Ising model on the square-octagon lattice, with J₁, J₂, J₄, J₅, J₆ and J₆′

The infinite square-octagon lattice consists of the integer points (x, y) with exactly one coordinate divisible by 3, with metric R² = x² + y². Each site has a spin σ = ±1, and H = Σ J σᵢσⱼ, counting each pair once, with couplings labelled by symmetry class.

class | R² | example | pairs per site
1 | 1 | (1,0) to (2,0) | 1/2
2 | 2 | (1,0) to (0,1) | 1
4 | 5 | (2,0) to (0,1) | 2
5 | 8 | (2,0) to (0,2) | 1
6 | 9 | (−2,0) to (1,0) | 1
6′ | 9 | (0,1) to (3,1) | 1

Bound the ground-state energy per site, E₀, for (J₁, J₂, J₄, J₅, J₆, J₆′) = (8, −8, −3, 6, 2, −7), (4, 2, 1, 1, 1, −1), (−3, −2, 1, −1, −1, 1), (5, 1, 1, 1, −1, 1) and (−10, 2, −2, 2, 1, 2).

With spatial averages C = ⟨σᵢσⱼ⟩, the energy per site is E = (1/2)J₁C₁ + J₂C₂ + 2J₄C₄ + J₅C₅ + J₆C₆ + J₆′C₆′. An inequality that holds in every state of a small cluster can be averaged over all the cluster's symmetry images. That makes it a linear constraint on these moments in any configuration, periodic or not. Below, a, b, c, … are the values on a cluster's sites, in order, and brackets give the classes of their pairs. Each step adds a constraint that the last optimum violates, and minimizes E again. The steps were picked from a wider search, with the final certificate known.

For (8, −8, −3, 6, 2, −7), E = 4C₁ − 8C₂ − 6C₄ + 6C₅ + 2C₆ − 7C₆′. Term by term, E ≥ −33 at the moments (C₁, C₂, C₄, C₅, C₆, C₆′) = (−1, 1, 1, −1, −1, 1).
On the triangle a (2,0), b (0,1), c (2,3) [ab in class 4; bc in 5; ac in 6′], ⟨(b+c−a)²⟩ = 3 − 2C₄ + 2C₅ − 2C₆′ ≥ 1, as the sum is odd, so L₁ = 1 − C₄ + C₅ − C₆′ ≥ 0. It was −2 at the last optimum; now linear programming gives E ≥ −21 at (−1, 1, 1, 1, −1, 1).
On the triangle a (−2,0), b (1,0), c (0,1) [bc in 2; ac in 4; ab in 6], (a+b−c)² ≥ 1 gives L₂ = 1 − C₂ − C₄ + C₆ ≥ 0. It was −2, but (−1, 1, −1, −1, −1, 1) still reaches −21.
On (1,0), (0,1), (3,1) [ab in 2; ac in 4; bc in 6′], (a−b+c)² ≥ 1 gives L₃ = 1 − C₂ + C₄ − C₆′ ≥ 0. It was −2; now E ≥ −18 at (−1, 1, 0, −1, 0, 0).
On (1,0), (2,0), (0,1) [ab in 1; ac in 2; bc in 4], (a+b−c)² ≥ 1 gives L₄ = 1 + C₁ − C₂ − C₄ ≥ 0. It was −1; now E ≥ −15 at (−1, 1/3, −1/3, −1, −1, 1/3).
On (−2,0), (1,0), (0,2) [bc in 4; ac in 5; ab in 6], (a+b+c)² ≥ 1 gives L₅ = 1 + C₄ + C₅ + C₆ ≥ 0. It was −4/3; now E ≥ −14 at (0, 1, 0, −1, 0, 0).
The certificate is E + 14 = (17/4)L₁ + (5/4)L₂ + (11/4)L₃ + 4L₄ + (3/4)L₅ + (1 + C₅), in which no term is negative. From above, a search of periodic cells suggests σ = −1 only where y ≡ 0, 1, 5 mod 6 (8-site cell). Per cell 2 of 4, 0 of 8, 8 of 16, 8 of 8, 4 of 8 and 4 of 8 pairs are antiparallel, which matches the optimum, so E₀ = −14.
Relative to the ordering energy (a uniformly random configuration’s energy minus this one’s), 14, the gap went 136%, 50%, 50%, 29%, 7.1%, 0, and dropping one constraint reopens it to 50% (L₁), 7.1% (L₂), 21% (L₃), 29% (L₄) or 7.1% (L₅). For general couplings the multipliers are (J₁ + 4J₂ − 4J₄ + 2J₆ − 6J₆′)/8 on L₁, (2J₆ + 2J₆′ − 3J₁ − 4J₂ − 4J₄)/8 on L₂, (4J₄ − J₁ − 4J₂ − 2J₆ − 2J₆′)/8 on L₃, J₁/2 on L₄, (3J₁ + 4J₂ + 4J₄ + 6J₆ − 2J₆′)/8 on L₅ and (2J₅ + 2J₆′ − J₁ − 2J₂ − 2J₆)/2 on (1 + C₅). Varying J₆′ alone, the proof holds for −8 ≤ J₆′ ≤ −4. Below −8 the structure is beaten by σ = −1 only at (0,−1), (3,−1), (−1,0), (1,0), (0,1), (3,1), (−1,3), (1,3), with periods (6,0), (0,6) (16-site cell), with moments (−1, 0, 0, 0, −1, 1).

For (4, 2, 1, 1, 1, −1), E = 2C₁ + 2C₂ + 2C₄ + C₅ + C₆ − C₆′. With L₁ to L₅, E ≥ −7 at (−1, −1, −1, −1, 1, 1).
On the sites of L₄, (a+b+c)² ≥ 1 gives L₆ = 1 + C₁ + C₂ + C₄ ≥ 0. It was −2; now E ≥ −4 at (−1, 0, 0, 0, −1, 1).
The certificate is E + 4 = (1/2)L₁ + (1/2)L₅ + 2L₆ + (1/2)(1 + C₆) + (1/2)(1 − C₆′). Take σ = −1 only at (0,−1), (3,−1), (−1,0), (1,0), (0,1), (3,1), (−1,3), (1,3), with periods (6,0), (0,6) (16-site cell). Per cell 8 of 8, 8 of 16, 16 of 32, 8 of 16, 16 of 16 and 0 of 16 pairs are antiparallel, which matches the optimum, so E₀ = −4.
Relative to the ordering energy, 4, the gap went 75%, 0, and dropping one constraint reopens it to 25% (L₁), 25% (L₅) or 75% (L₆). The simpler choice of σ = −1 only where 3x + y ≡ 0, 1, 5 mod 6 (8-site cell) has moments (−1, −1, 1, −1, −1, −1), so the certificate's nonzero term is 1 − C₆′ = 2, and it lies (1/2)·2 = 1 above the lower bound.

For (−3, −2, 1, −1, −1, 1), E = −(3/2)C₁ − 2C₂ + 2C₄ − C₅ − C₆ + C₆′. With L₁ to L₆, E ≥ −17/2 at (1, 1, −1, 1, 1, −1).
On the sites of L₄, (b+c−a)² ≥ 1 gives L₇ = 1 − C₁ − C₂ + C₄ ≥ 0. It was −2; now E ≥ −11/2 at (−1, 1, −1, 1, 1, −1).
On the sites of L₅, (b+c−a)² ≥ 1 gives L₈ = 1 + C₄ − C₅ − C₆ ≥ 0. It was −2; now E ≥ −9/2 at (1, 1, 1, 1, 1, −1).
On the sites of L₃, (b+c−a)² ≥ 1 gives L₉ = 1 − C₂ − C₄ + C₆′ ≥ 0. It was −2; now E ≥ −7/2 at (1, 0, 0, 1, 0, −1).
The certificate is E + 7/2 = (3/2)L₇ + L₈ + (1/2)L₉ + (1/2)(1 + C₆′). Take σ = −1 only where x + y ≡ 0 mod 2 (8-site cell). Per cell 4 of 4, 0 of 8, 16 of 16, 0 of 8, 8 of 8 and 8 of 8 pairs are antiparallel, and the moments are (−1, 1, −1, 1, −1, −1), so E₀ = −7/2.
Relative to the ordering energy, 7/2, the gap went 143%, 57%, 29%, 0, and dropping one constraint reopens it to 86% (L₇), 57% (L₈) or 29% (L₉). The simpler choice of σ = −1 only where x ≡ 0 mod 3 (4-site cell) has moments (1, −1, −1, −1, 1, 1), so the certificate's nonzero terms are L₉ = 4 and 1 + C₆′ = 2, and it lies (1/2)·4 + (1/2)·2 = 3 above the lower bound.

For (5, 1, 1, 1, −1, 1), E = (5/2)C₁ + C₂ + 2C₄ + C₅ − C₆ + C₆′. With L₁ to L₉, E ≥ −13/2 at (−1, 1, −1, −1, 1, −1).
On (1,0), (2,0), (0,2) [ab in 1; ac in 4; bc in 5], (a+b+c)² ≥ 1 gives L₁₀ = 1 + C₁ + C₄ + C₅ ≥ 0. It was −2; now E ≥ −9/2 at (−1, −1, 1, −1, 1, −1).
The certificate is E + 9/2 = L₆ + L₁₀ + (1/2)(1 + C₁) + (1 − C₆) + (1 + C₆′). Take σ = −1 only at (3,−1), (1,0), (4,0), (0,1), (3,2), (−1,3), (2,3), (0,4), with periods (6,0), (0,6) (16-site cell). Per cell 8 of 8, 8 of 16, 16 of 32, 8 of 16, 0 of 16 and 16 of 16 pairs are antiparallel, and the moments are (−1, 0, 0, 0, 1, −1), so E₀ = −9/2.
Relative to the ordering energy, 9/2, the gap went 44%, 0, and dropping one constraint reopens it to 22% (L₆) or 44% (L₁₀). The simpler choice of σ = −1 only where 3x + y ≡ 0, 1, 5 mod 6 (8-site cell) has moments (−1, −1, 1, −1, −1, −1), so the certificate's nonzero term is 1 − C₆ = 2, and it lies 2 above the lower bound.

For (−10, 2, −2, 2, 1, 2), E = −5C₁ + 2C₂ − 4C₄ + 2C₅ + C₆ + 2C₆′. With L₁ to L₁₀, E ≥ −16 at (1, −1, 1, −1, −1, −1).
On the sites of L₁₀, (b+c−a)² ≥ 1 gives L₁₁ = 1 − C₁ − C₄ + C₅ ≥ 0. It was −2; now E ≥ −12 at (1, −1, 1, 1, −1, −1).
On the sites of L₄, (a−b+c)² ≥ 1 gives L₁₂ = 1 − C₁ + C₂ − C₄ ≥ 0. It was −2; now E ≥ −8 at (1, 0, 0, 0, −1, −1).
The certificate is E + 8 = 2L₁₁ + 2L₁₂ + (1 − C₁) + (1 + C₆) + 2(1 + C₆′). Take σ = −1 only where x + y ≡ 1, 2 mod 6 (8-site cell). Per cell 0 of 4, 4 of 8, 8 of 16, 4 of 8, 8 of 8 and 8 of 8 pairs are antiparallel, which matches the optimum, so E₀ = −8.
Relative to the ordering energy, 8, the gap went 100%, 50%, 0, and dropping one constraint reopens it to 13% (L₁₁) or 50% (L₁₂). For general couplings the multipliers are (J₂ + 2J₄ + J₅)/2 on L₅, (J₅ − J₂ − 2J₄)/2 on L₁₁, J₂ on L₁₂, (2J₄ − J₁ − J₂ − J₅)/2 on (1 − C₁), (2J₆ − J₂ − 2J₄ − J₅)/2 on (1 + C₆) and J₆′ on (1 + C₆′). Varying J₆ alone, the proof holds for J₆ ≥ 0.

The searches whose results were kept took under 0.01 s, with candidate clusters and inequalities already listed.